Weighted clusters for the transverse-field Ising ferromagnet on a modulated square lattice, J = (−0.4, −1), h = 1.2

Spins 1/2 with Pauli matrices X, Y, Z sit on an infinite square lattice with a periodic pattern of couplings. Its 2D cell has four sites (A, B1, B2, C), and B1(0,−1) is B1 shifted by (0,−1) cells. Each cell's eight bonds form two symmetry classes:
class 1, J₁ = −0.4: A–B1, A–B1(0,−1), A–B2, A–B2(1,0) (making a connected net)
class 2, J₂ = −1: B1–C, B1–C(1,0), B2–C, B2–C(0,−1) (making a connected net)
H = Σ J ZᵢZⱼ − h Σ Xᵢ counts each bond once, with h = 1.2. Bound the ground-state energy per site, e.

Bounds are rounded outwards (lower ones down, upper ones up). Gaps and percentages come from the printed numbers.

Let z₁, z₂ be the means of ⟨ZZ⟩ over each class and x(A), x(B), x(C) those of ⟨X⟩ over each letter's sites. Then e = −0.4 z₁ − z₂ − 0.3 x(A) − 0.6 x(B) − 0.3 x(C). A site's X term anticommutes with its half of its bonds, of norm 0.8 at an A site, 1.4 at a B site and 2 at a C site. Their squares add, so e ≥ −(1/4)√(1.2² + 0.8²) − (1/2)√(1.2² + 1.4²) − (1/4)√(1.2² + 2²) ≥ −1.8657.

Any state bounds e from above. These repeat a unit along the given cell vectors, perhaps with commuting or disjoint gates on top, so that interval arithmetic can evaluate them on the infinite lattice.
optimized unit | repeated by | e ≤
four unentangled spins | (1,0) (0,1) | −1.6788
four spins with 8 commuting gates exp(−iθSᶻSᶻ), one a bond, in local axes | (1,0) (0,1) | −1.6824
one 16-site cluster | (2,0) (0,2) | −1.6816
one 16-site cluster joined by three 4-site gates | (2,0) (0,2) | −1.6826

For Anderson's cluster bound, spread one cell's total couplings, −1.6 for z₁, −4 for z₂, −1.2 for x(A), −2.4 for x(B) and −1.2 for x(C), over the matching terms in a cluster, to make an operator W. Averaged over its symmetry copies, ⟨W⟩ = 4e in the ground state, so e ≥ λ/4 for its lowest eigenvalue λ. The weights can be tuned, and other terms added with weights that cancel over equivalent places, since neither changes that average. These are five of 38 clusters tried with tuned weights, each the best trade-off of bound and simplicity in its size range, except II, picked as a weaker contrast:
I, a square with two of its eight neighbours: A, B1, C, B2, C(1,0), C(0,−1)
II, a class-2 bond with three of its six neighbours and one further site: B1, C, B1(−1,0), C(−1,0), A, A(0,1)
III, a square with four of its eight neighbours: A, B1, C, B2, B1(−1,0), B2(0,1), C(1,0), C(0,−1)
IV, C with its four neighbours and six further sites: C, B1(−1,0), B1, B2, B2(0,1), A(−1,0), A(−1,1), A, A(0,1), C(0,1), C(0,−1)
V, C with its four neighbours and eight further sites: C, B1, B2, B1(−1,0), B2(0,1), A, A(−1,0), A(0,1), A(−1,1), C(1,0), C(−1,0), C(0,1), C(0,−1)

The table has certified lower bounds on e, with the number of free weights in brackets. The gap is from a row's best bound to the best trial state's energy, relative to that energy's magnitude, 1.6826.
cluster | sites | bonds by class | equal weights | tuned weights | added pair terms | added three-site terms | gap | seconds
I | 6 | 2+4 | −1.7018 | −1.6943 (2) | −1.6933 (7) | −1.6932 (18) | 0.63% | 0.3
II | 6 | 2+3 | −1.7137 | −1.7019 (4) | −1.7017 (8) | −1.7017 (12) | 1.1% | 0.2
III | 8 | 2+6 | −1.7360 | −1.6883 (4) | −1.6861 (20) | −1.6858 (77) | 0.19% | 2
IV | 11 | 8+6 | −1.7131 | −1.6846 (5) | −1.6841 (23) | −1.6840 (114) | 0.083% | 15
V | 13 | 8+8 | −1.7029 | −1.6839 (2) | −1.6835 (7) | not run | 0.053% | 8
On V, tuned weights close 94% of the gap from −1.7029 and added pair terms 2.0%.

Number the sites of III from 1 to 8. Each row's terms share its weight evenly.
for | terms | equal weight | mean in a ground state of that W | tuned weight
z₁ | 1–2, 1–4 | −1.6 | 0.725 | −1.6
z₂ | 2–3, 3–4 | −4/3 | 0.897 | −2.1
z₂ | 2–7, 4–8 | −4/3 | 0.780 | −1
z₂ | 3–5, 3–6 | −4/3 | 0.713 | −0.9
x(A) | 1 | −1.2 | 0.643 | −1.2
x(B) | 2, 4 | −1.2 | 0.365 | −2
x(B) | 5, 6 | −1.2 | 0.692 | −0.4
x(C) | 3 | −0.4 | 0.234 | −0.9
x(C) | 7, 8 | −0.8 | 0.579 | −0.3
Equal weights let x(B) be 0.365 on site 2 but 0.692 on the equivalent site 5. Tuning gives these two terms the weights −1.0 and −0.20, and both means become 0.467 in a mixture of the tuned W's lowest states. With these rounded weights, interval Cholesky factorization proves W ≥ −6.7534, so e ≥ −1.6884. The table's −1.6883 comes from a separate certificate, with the weights tuned to seven decimals.

That optimum still tells apart operators that the lattice makes equivalent. Added terms equalize the set below, the best of up to four tried, using two of the 16 further free weights.
added terms | mean beforehand | weight
Y₂Y₃, Y₃Y₄ | −0.065 | −0.22
Y₂Y₇, Y₄Y₈ | −0.061 | 0
Y₃Y₅, Y₃Y₆ | −0.046 | 0.22
The nine earlier weights are now −1.6, −2.82, −1.07, −0.11, −1.2, −2.37, −0.03, −0.9, −0.3. With this rounding, W ≥ −6.7509, so e ≥ −1.6878, a gain of 0.0006. The table's −1.6861 comes from a separate certificate, with all 20 free weights tuned to seven decimals.

The best lower bound is the table's entry for V with added pair terms, whose certificate isn't printed. So −1.6835 ≤ e ≤ −1.6826. Quantum Monte Carlo on 1024 sites at temperature 1/10 gives an uncertified −1.6832 ± 0.0004.

Retuning cluster IV, without added terms, at other values of h gives these bounds, beside some of its uncertified means:
h | e ≥ | x(A) | x(B) | x(C)
0.45 | −1.4402 | 0.27 | 0.16 | 0.11
0.7 | −1.4971 | 0.42 | 0.25 | 0.18
0.95 | −1.5784 | 0.54 | 0.35 | 0.25
1.45 | −1.8175 | 0.76 | 0.57 | 0.46
1.7 | −1.9797 | 0.85 | 0.69 | 0.59
2.2 | −2.3798 | 0.95 | 0.86 | 0.81
Used as a trial state at another h, the original ground state has energy e + (−0.25 x(A) − 0.5 x(B) − 0.25 x(C))(h − 1.2), which can't be below that row's bound. Since e ≤ −1.6826, h = 1.45 gives 0.25 x(A) + 0.5 x(B) + 0.25 x(C) ≤ (−1.8175 + 1.6826)/(−0.25) ≤ 0.540 and h = 0.95 gives 0.25 x(A) + 0.5 x(B) + 0.25 x(C) ≥ (−1.5784 + 1.6826)/0.25 ≥ 0.416.